Choosing moments to bound the energy of a C₉H₉ cation with one pentagon in the Hubbard model

The neutral parent is C₉H₉, with the SMILES [CH2]C1=CC(=CC=C)C=C1. Its nine carbons, numbered in that order, have one π orbital each, and the nine bonds are 1–2–…–7, 8–9, 2–9 and 4–8. The Hamiltonian is H = −t Σ hᵢⱼ + U Σ nᵢ↑nᵢ↓, where hᵢⱼ = Σσ (c†ᵢσ cⱼσ + h.c.) hops along a bond. Here t = 1 and U = 8, so energies are in units of t.

E₀ is the lowest energy of this finite lattice model with eight π electrons. Which of 11 families of constraints raise a lower bound on it most?

Bounds are rounded outwards (lower ones down, upper ones up), and in the table of candidates, shares between 1.5% and 2% are rounded down. Unless stated otherwise, gaps and percentages come from the printed numbers.

The Hückel levels are −2.233, −1.564, −1, −0.673, 0, 0.365, 1.272, 1.833 and 2, so eight free electrons close a shell below a gap of 0.673, at a total of −10.94. With the interaction, the best determinant found, with Sᶻ = 1, gives E₀ ≤ −3.232, and a Lanczos vector of spin 0 over 15,876 determinants gives E₀ ≤ −4.473. Their difference, 1.241, serves as the correlation energy.

A ground state makes the matrix ⟨A†B⟩ positive semidefinite for A, B in any list of operators, and has ⟨A†(Σnᵢ − 8)⟩ = 0, so the least ⟨H⟩ under these conditions is a lower bound. The first list has 1, cᵢσ, nᵢ, nᵢ↑nᵢ↓, cᵢ↑cᵢ↓, the spins Sᵢ and their adjoints. Averaging over spin rotations leaves 270 unknown moments, and the bound is −10.912. No state has the optimal moments found. They make atom 2 empty, single and double with probabilities p₀ = 0.000, p₁ = 1.000 and p₂ = 0.000, for which Cauchy–Schwarz limits √(⟨h₁₂⟩² + ⟨h₂₃⟩² + ⟨h₂₉⟩²) to √(8p₁)(√p₀ + √p₂) = 0.00, yet they have √(1.483² + 0.994² + 0.822²) = 1.97.

At atom 2 the equations of motion are
  [c₂↑, H] = −c₁↑ − c₃↑ − c₉↑ + 8n₂↓c₂↑,
  [n₂↓c₂↑, H] = 8n₂↓c₂↑ − (n₂↓c₁↑ − S⁻₂c₁↓ + c†₁↓c₂↑c₂↓) − (n₂↓c₃↑ − S⁻₂c₃↓ + c†₃↓c₂↑c₂↓) − (n₂↓c₉↑ − S⁻₂c₉↓ + c†₉↓c₂↑c₂↓).
They suggest some of these 11 candidates, each taken together with adjoints, spin-rotated images and i ↔ j:
- Hubbard operators: nᵢ↓cᵢ↑ on the 9 atoms
- bond hops: c†ᵢσ cⱼσ′ on the 9 bonds
- bond pairs: cᵢσ cⱼσ′ on the 9 bonds
- spin-dressed electrons: Sᶻᵢcⱼ↑ + S⁻ᵢcⱼ↓ on the 9 bonds
- charge-dressed electrons: nᵢcⱼ↑ on the 9 bonds
- pair-dressed holes: c†ⱼ↓cᵢ↑cᵢ↓ on the 9 bonds
- spin twists: Sᵢ×Sⱼ on the 9 bonds
- spin-dressed Hubbard operators: Sᶻᵢ(nⱼ↓ − ½)cⱼ↑ + S⁻ᵢ(nⱼ↑ − ½)cⱼ↓ on the 9 bonds
- distant spin dressings: Sᶻᵢcₖ↑ + S⁻ᵢcₖ↓ on the 11 pairs i, k two bonds apart
- two-site density matrices: ρ ⪰ 0 on the 9 bonds
- three-site density matrices: ρ ⪰ 0 on the 11 connected triples

Each round tries every candidate left. The table gives the share of the remaining gap that it closes, and the best is kept. A row ends when its family is kept, and too large means over 3500 moments. Nothing tried in round 6 reaches 2%, so we stop there. Figures for sets whose bounds aren't printed use unrounded values.

candidate | round 1 | round 2 | round 3 | round 4 | round 5 | round 6
Hubbard operators | 77% | 45%
bond hops | 68% | 28% | 5% | 0% | 0% | <0.1%
bond pairs | 48% | 18% | 8% | 1.5% | 0.1% | <0.1%
spin-dressed electrons | 0% | 43% | 39%
charge-dressed electrons | 46% | 5% | 10% | 7% | 8% | too large
pair-dressed holes | 49% | 10% | 8% | 6% | 9% | too large
spin twists | 0% | 14% | 0.5% | 0% | 0% | <0.1%
spin-dressed Hubbard operators | 0% | 18% | 22% | 31%
distant spin dressings | 0% | 1% | 15% | 14% | 28%
two-site density matrices | 52% | 0% | 0% | 0% | 0% | 0%
three-site density matrices | 84%

round | added | moments | largest block | seconds for the kept set | E₀ ≥ | gap/correlation energy
1 | three-site density matrices | 1078 | 18 | 1.7 | −5.508 | 83%
2 | Hubbard operators | 1126 | 18 | 1.8 | −5.047 | 46%
3 | spin-dressed electrons | 1390 | 36 | 3.1 | −4.822 | 28%
4 | spin-dressed Hubbard operators | 1854 | 54 | 5.4 | −4.715 | 20%
5 | distant spin dressings | 2801 | 76 | 13 | −4.647 | 14%

The spin-dressed electrons work together with the three-site density matrices: they raise the bound by under 0.001 in round 1, but by 0.448 in round 2. Once the three-site density matrices are in, the gain from Hubbard operators falls from 4.941 to 0.461. Leaving one family out of the final set multiplies its gap by 1.98 (three-site density matrices), 2.4 (Hubbard operators), 2.1 (spin-dressed electrons), 1.73 (spin-dressed Hubbard operators) and 1.39 (distant spin dressings).

Here are some uncertified moments of the optima found, beside the trial state's.

moment | round 1 | round 2 | round 5 | trial state
⟨n₁⟩ | 0.914 | 0.935 | 0.933 | 0.933
⟨n₂⟩ | 0.901 | 0.862 | 0.859 | 0.861
⟨n₃⟩ | 0.865 | 0.873 | 0.835 | 0.798
⟨n₄⟩ | 0.861 | 0.813 | 0.817 | 0.803
⟨n₅⟩ | 0.851 | 0.871 | 0.873 | 0.860
⟨n₁↑n₁↓⟩ | 0.016 | 0.015 | 0.016 | 0.017
⟨n₂↑n₂↓⟩ | 0.055 | 0.046 | 0.039 | 0.038
⟨n₃↑n₃↓⟩ | 0.032 | 0.023 | 0.020 | 0.017
⟨n₄↑n₄↓⟩ | 0.055 | 0.043 | 0.038 | 0.036
⟨n₅↑n₅↓⟩ | 0.037 | 0.032 | 0.029 | 0.026
⟨h₁₂⟩ | 0.854 | 0.813 | 0.786 | 0.829
⟨h₂₃⟩ | 0.893 | 0.768 | 0.683 | 0.617
⟨h₂₉⟩ | 0.869 | 0.768 | 0.649 | 0.559
⟨h₃₄⟩ | 0.934 | 0.801 | 0.748 | 0.757
⟨h₄₅⟩ | 1.020 | 0.904 | 0.816 | 0.818
⟨S₁·S₂⟩ | −0.412 | −0.424 | −0.398 | −0.449
⟨S₂·S₃⟩ | −0.321 | −0.236 | −0.166 | −0.078
⟨S₂·S₉⟩ | −0.326 | −0.229 | −0.188 | −0.156
⟨S₃·S₄⟩ | −0.310 | −0.255 | −0.183 | −0.150

The mean occupations per one-electron orbital, each rounded on its own, are:

level | round 1 | round 2 | round 5 | trial state
−2.233 | 1.927 | 1.781 | 1.665 | 1.631
−1.564 | 1.813 | 1.616 | 1.564 | 1.545
−1.000 | 1.649 | 1.413 | 1.387 | 1.398
−0.673 | 1.151 | 1.250 | 1.259 | 1.322
0.000 | 0.398 | 0.718 | 0.689 | 0.552
0.365 | 0.230 | 0.430 | 0.518 | 0.556
1.272 | 0.263 | 0.276 | 0.380 | 0.409
1.833 | 0.362 | 0.247 | 0.291 | 0.327
2.000 | 0.207 | 0.270 | 0.248 | 0.260

With the multipliers checked in interval arithmetic, the families kept give −4.647 ≤ E₀ ≤ −4.473. For other values of U, here is the bracket with the first list and Hubbard operators, and the share of it that one more family closes.

U | 1 | 2 | 4 | 16
E₀ ≤ | −9.267 | −7.940 | −6.149 | −3.383
E₀ ≥ | −9.426 | −8.436 | −7.204 | −5.039
bond hops | 2% | 4% | 4% | 1%
bond pairs | 0% | 0% | 0% | 0%
spin-dressed electrons | 56% | 56% | 54% | 55%
charge-dressed electrons | 27% | 18% | 16% | 35%
pair-dressed holes | 17% | 9% | 5% | 2%
spin twists | 0% | 0% | 0% | 0%
spin-dressed Hubbard operators | 14% | 10% | 10% | 29%
distant spin dressings | 51% | 43% | 36% | 26%
two-site density matrices | 3% | 5% | 12% | 58%
three-site density matrices | 36% | 42% | 48% | 77%